Beyond T2 with three-electron density matrices: NS₂⁺ with N–S1 at 2.2 Å, (10e, 8o)

The model geometry is linear, with these bond lengths in Å: each N–S 1.50. From there N–S1 is set to 2.2 Å, the pieces moving rigidly. H is the Coulomb Hamiltonian of 10 electrons in the 8 natural orbitals of a ¹A₁ CASSCF/cc-pVDZ solution, with 14 inner orbitals (10 a₁, 2 b₁, 2 b₂) kept full. This finite model is defined by its integrals in double precision, and its lower bounds say nothing about the continuum.

Orbitals (C2v labels; main atomic weights):
1 (a₁): σ(N–S1); N 2p 44%, N 2s 29%
2 (b₁), 3 (b₂): π(N–S2); S2 3p 49%, N 2p 49%
4 (b₁), 5 (b₂): π on S1; S1 3p 84%, S2 3p 11%
6 (b₁), 7 (b₂): π*(N–S); N 2p 45%, S2 3p 39%
8 (a₁): σ*(N–S1); S1 3p 74%, N 2p 12%

The determinant Φ with occupations |22222000⟩ lies at −848.9698 hartree. E is H's lowest singlet eigenvalue, in millihartree (mEh) from there, and −E will be called the correlation energy. How much of the gap that the two-electron conditions leave do the four three-electron conditions close, and which of them matter?

Energy bounds are rounded outwards (lower ones down, upper ones up). The gaps and percentages that follow come from the printed numbers, except the last sentence's shares, which are rounded to add up to 100%.

⟨H⟩ is linear in the one- and two-electron density matrices (the moments), so its minimum under conditions that every state obeys is a lower bound, here certified in interval arithmetic. The minimizing moments are called the optimum. With annihilators a, occupations n = a†a and their total N, ⟨B†B⟩ ≥ 0 for any linear combination B of monomials aa (D), a†a† (Q) or a†a (G). For aaa (T1) or a†aa (T2), the three-electron terms cancel in ⟨B†B + BB†⟩ ≥ 0. The moments are spin-invariant, and obey the sum rules ⟨X(N − 10)⟩ = ⟨XS_z⟩ = 0 for X = 1 or a†a.

Full CI (326 ¹A₁ functions) gives a state Ψ with the leading weights |22222000⟩ 0.744, |22211110⟩ 0.060, |22220020⟩ 0.020, |22202200⟩ 0.020, |21122110⟩ 0.020, |20222200⟩ 0.016. Another singlet lies only about 44 mEh higher, so an optimum may resemble a mixture of states more than Ψ. Ψ proves E ≤ −190.526 and is numerically exact, so a lower bound's gap to that is its own slack. With two-electron moments alone:
conditions | E ≥ | gap | gap over −E | seconds
DQG | −219.5 | 28.974 | 15% | 0.4
DQG+T1 | −214.6 | 24.074 | 13% | 0.8
DQG+T1+T2 | −196.82 | 6.294 | 3.3% | 3.7

T1 and T2 each ask only that a sum of two squares be positive. With three-electron moments as further unknowns, each square can be held positive alone: ⟨B†B⟩ ≥ 0 for B of type aaa (D3) and a†a†a† (Q3), which add up to T1, and a†aa (E3) and a†a†a (F3), which add up to T2. The sum rules, now also with X = a†a†aa, tie the 120 electron triples to the 45 pairs. The unknowns grow from 337 to 4,431, and the new conditions are matrices of these sizes, by spatial symmetry.
operators | a₁ | a₂ | b₁ | b₂
D3, Q3, spin 1/2 | 38 | 36 | 47 | 47
D3, Q3, spin 3/2 | 12 | 18 | 13 | 13
E3, F3, spin 1/2 | 116 | 108 | 144 | 144
E3, F3, spin 3/2 | 50 | 54 | 60 | 60

Each line below adds some of them to DQG+T1+T2. An eigenvalue is the least value of a condition's mean square over B with coefficients of norm 1, and the last column has those below −10⁻⁵ of the conditions left out, at the optimum found. That optimum is uncertified. Its three-electron moments do not enter ⟨H⟩ and need not be unique, so one violated inequality can sometimes be mended at no cost, even where the whole condition cannot.
added | E ≥ | gap over −E | share of the DQG+T1+T2 gap closed | seconds | eigenvalues
D3 and Q3 | −196.77 | 3.3% | 0.8% | 92 | E3 −0.035, F3 −0.035
E3 | −195.76 | 2.7% | 17% | 73 | Q3 −0.0074, F3 −0.016
F3 | −192.042 | 0.80% | 76% | 82 | D3 −0.00064, Q3 −0.0012, E3 −0.0049
E3 and F3 | −191.835 | 0.69% | 79% | 79 | Q3 −0.0011
all four | −191.267 | 0.39% | 88% | 91 | –

With D3 and Q3, the optimum violates F3, for example on orbitals 1 [σ(N–S1)], 4, 5 [π on S1], 6, 7 [π*(N–S)] and 8 [σ*(N–S1)]. Take B₁ = a†₆↑a†₇↑a₈↓, B₂ = a†₁↑a†₅↑a₆↓ and B₃ = a†₁↑a†₄↑a₇↓.
rounded mean of | Ψ | optimum
B₁†B₁ = (1−n₆↑)(1−n₇↑)n₈↓ = n₈↓ − n₆↑n₈↓ − n₇↑n₈↓ + n₆↑n₇↑n₈↓ | 0.0130 | 0.0116
B₂†B₂ = (1−n₁↑)(1−n₅↑)n₆↓ | 0.0015 | 0.0015
B₃†B₃ = (1−n₁↑)(1−n₄↑)n₇↓ | 0.0015 | 0.0015
B₁†B₂ = a†₈↓a₇↑a₆↑a†₁↑a†₅↑a₆↓ = −a†₁↑a†₅↑a†₈↓a₇↑a₆↓a₆↑ | 0.0000 | 0.0042
B₁†B₃ = a†₈↓a₇↑a₆↑a†₁↑a†₄↑a₇↓ = a†₁↑a†₄↑a†₈↓a₇↓a₇↑a₆↑ | 0.0000 | −0.0042
B₂†B₃ = −(1−n₁↑)a†₄↑a†₆↓a₇↓a₅↑ | 0.0001 | 0.0008
For B = B₁ − B₂ + B₃, the last column gives ⟨B†B⟩ = 0.0116 + 0.0015 + 0.0015 − 2×0.0042 − 2×0.0042 − 2×0.0008 = −0.0038, against 0.0158 in Ψ. T2 lets this pass, because the optimum's ⟨BB†⟩ is about 1.6, which makes up for it. Imposing this 3×3 block alone gains next to nothing.

With E3, the optimum violates F3, for example on orbitals 2, 3 [π(N–S2)], 5 [π on S1] and 6, 7 [π*(N–S)]. Take B₁ = a†₅↑a†₆↑a₇↓, B₂ = a†₂↑a†₇↑a₃↓ and B₃ = a†₂↑a†₃↑a₇↓.
rounded mean of | Ψ | optimum
B₁†B₁ = (1−n₅↑)(1−n₆↑)n₇↓ = n₇↓ − n₅↑n₇↓ − n₆↑n₇↓ + n₅↑n₆↑n₇↓ | 0.0277 | 0.0294
B₂†B₂ = (1−n₂↑)n₃↓(1−n₇↑) | 0.0208 | 0.0216
B₃†B₃ = (1−n₂↑)(1−n₃↑)n₇↓ | 0.0020 | 0.0021
B₁†B₂ = a†₇↓a₆↑a₅↑a†₂↑a†₇↑a₃↓ = a†₂↑a†₇↑a†₇↓a₆↑a₅↑a₃↓ | −0.0031 | −0.0033
B₁†B₃ = n₇↓a†₂↑a†₃↑a₆↑a₅↑ | 0.0037 | 0.0053
B₂†B₃ = −(1−n₂↑)a†₃↑a†₃↓a₇↓a₇↑ | 0.0046 | 0.0073
For B = B₁ + B₂ − 3B₃, the last column gives ⟨B†B⟩ = 0.0294 + 0.0216 + 9×0.0021 − 2×0.0033 − 6×0.0053 − 6×0.0073 = −0.0123, against 0.0105 in Ψ. T2 lets this pass, because the optimum's ⟨BB†⟩ is about 6.8, which makes up for it. Imposing this 3×3 block alone gains next to nothing.

The optima can be compared with Ψ. In this selection, n with no arrow counts both spins, and S is an orbital's spin.
rounded mean of | Ψ | all four | DQG+T1+T2 | DQG
n₁ | 1.934 | 1.932 | 1.927 | 1.914
n₂, n₃ | 1.920 | 1.919 | 1.907 | 1.897
n₄, n₅ | 1.830 | 1.828 | 1.814 | 1.788
n₆, n₇ | 0.249 | 0.252 | 0.274 | 0.302
n₈ | 0.067 | 0.070 | 0.083 | 0.112
a†₆↑a†₆↓a₂↓a₂↑ | −0.126 | −0.127 | −0.132 | −0.154
a†₆↑a†₆↓a₄↓a₄↑ | −0.118 | −0.119 | −0.113 | −0.122
a†₈↑a†₈↓a₁↓a₁↑ | −0.103 | −0.103 | −0.104 | −0.135
S₄·S₆ | −0.068 | −0.068 | −0.071 | −0.078
S₁·S₈ | −0.019 | −0.019 | −0.019 | −0.014

So −191.267 ≤ E ≤ −190.526. The three-electron conditions divide the gap by about 6.294/0.741 = 8.5, for 25 times the run time. What is left is the sum of the certificate's squares in Ψ. In the one found, before rounding, F3 holds 75%, E3 holds 15% and Q3 holds 10%.